A relativistic kinetic energy with a quadratic-plus-quartic potential in three dimensions

(a) A particle in three dimensions has H = √(p² + M²) + V with M = 0 and V = 9r⁴ + 2r² (ħ = c = 1). Enclose its lowest energy E₀ with angular momentum ℓ = 2.
(b) As in (a), with M = 1/2.

Bounds are rounded outwards (lower ones down, upper ones up), and Kato's constant is rounded down. Gaps and percentages come from the rounded numbers as printed.

(a) Writing ψ = r²Yf(r), with Y a spherical harmonic, makes f a radial function in 7 dimensions, on which |p| acts as it does there. As e^(−t|p|) preserves positivity, Barta's |p| ≥ (|p|φ)/φ holds for φ > 0. On the Poisson kernel b(b² + r²)^(−4), and on its integral over b, |p| acts as −∂/∂b.

Kato's inequality has the constant 8/π > 5/2 here, so |p| ≥ (5/2)/r. With U = V + (5/2)/r,
  r(U − 29/5) = 9r⁵ + 2r³ − 29r/5 + 5/2 = (r − 1/2)²(9r³ + 9r² + 35r/4 + 1097/480) + (2023/480)(r − 23/34)² ≥ 0
so E₀ ≥ 29/5 = 5.8.

φ = (1/4 + r²)^(−3) gives |p| ≥ 3/(1/4 + r²). With U = V + 3/(1/4 + r²),
  (4r² + 1)(U − 34/5) = 36r⁶ + 17r⁴ − 126r²/5 + 26/5 = 36r²(r² − 1/3)² + 41(r² − 73/205)² + 1/1025 ≥ 0
so E₀ ≥ 34/5 = 6.8.

φ = (4/9 + r²)^(−4) gives |p| ≥ (14/3 − 3r²/2)/(4/9 + r²). With U = V + (14/3 − 3r²/2)/(4/9 + r²),
  (9r² + 4)(U − 7) = 81r⁶ + 54r⁴ − 137r²/2 + 14 = 81r²(r² − 1/3)² + 108(r² − 155/432)² + 167/1728 ≥ 0
so E₀ ≥ 7.

Upper bound. The state f = e^(−a²r²/2) has ⟨H⟩ = 16a/(5√π) + 567/(4a⁴) + 7/a². That is least near a = 3.31, and a = 7/2 gives E₀ ≤ 56/(5√π) + 324/343 + 4/7 < 7.84.

So 7.00 ≤ E₀ ≤ 7.84, a gap of 11% of the height above M + min V (7.79). Numerically (uncertified) E₀ ≈ 7.790. On the same scale the lower bounds 5.80, 6.80 and 7.00 miss it by 26%, 13% and 10%, and the upper by 0.64%.

(b) By Cauchy–Schwarz, √(p² + M²) ≥ k|p| + M√(1 − k²) for 0 ≤ k ≤ 1.

Kato's inequality has the constant 8/π > 5/2 here, so |p| ≥ (5/2)/r. With k = 24/25 and U = V + (24/25)((5/2)/r),
  r(U − 17/3) = 9r⁵ + 2r³ − 17r/3 + 12/5 = r(r − 1/2)²(9r² + 9r + 35/4) + (13/2)(r − 29/48)² + 631/23040 ≥ 0
so E₀ ≥ 17/3 + 7/50 = 871/150 > 5.80.

φ = (1/4 + r²)^(−3) gives |p| ≥ 3/(1/4 + r²). With k = 24/25 and U = V + (24/25)(3/(1/4 + r²)),
  (4r² + 1)(U − 33/5) = 36r⁶ + 17r⁴ − 122r²/5 + 123/25 = (r² − 1/3)²(36r² + 9) + 32(r² − 7/20)² ≥ 0
so E₀ ≥ 33/5 + 7/50 = 337/50 = 6.74.

φ = (4/9 + r²)^(−4) gives |p| ≥ (14/3 − 3r²/2)/(4/9 + r²). With k = 24/25 and U = V + (24/25)((14/3 − 3r²/2)/(4/9 + r²)),
  (9r² + 4)(U − 27/4) = 81r⁶ + 54r⁴ − 6571r²/100 + 333/25 = 81r²(r² − 1/3)² + 108(r² − 7/20)² + 89r²/100 + 9/100 ≥ 0
so E₀ ≥ 27/4 + 7/50 = 689/100 = 6.89.

Upper bound. The state f = e^(−a²r²/2) has ⟨H⟩ ≤ √(7a²/2 + 1/4) + 567/(4a⁴) + 7/a², by concavity of the root. That is least near a = 3.29, and a = 7/2 gives E₀ ≤ √690/4 + 324/343 + 4/7 = 520/343 + √690/4 < 8.09.

So 6.89 ≤ E₀ ≤ 8.09, a gap of 16% of the height above M + min V (7.31). Numerically (uncertified) E₀ ≈ 7.813. On the same scale the lower bounds 5.80, 6.74 and 6.89 miss it by 28%, 15% and 13%, and the upper by 3.8%.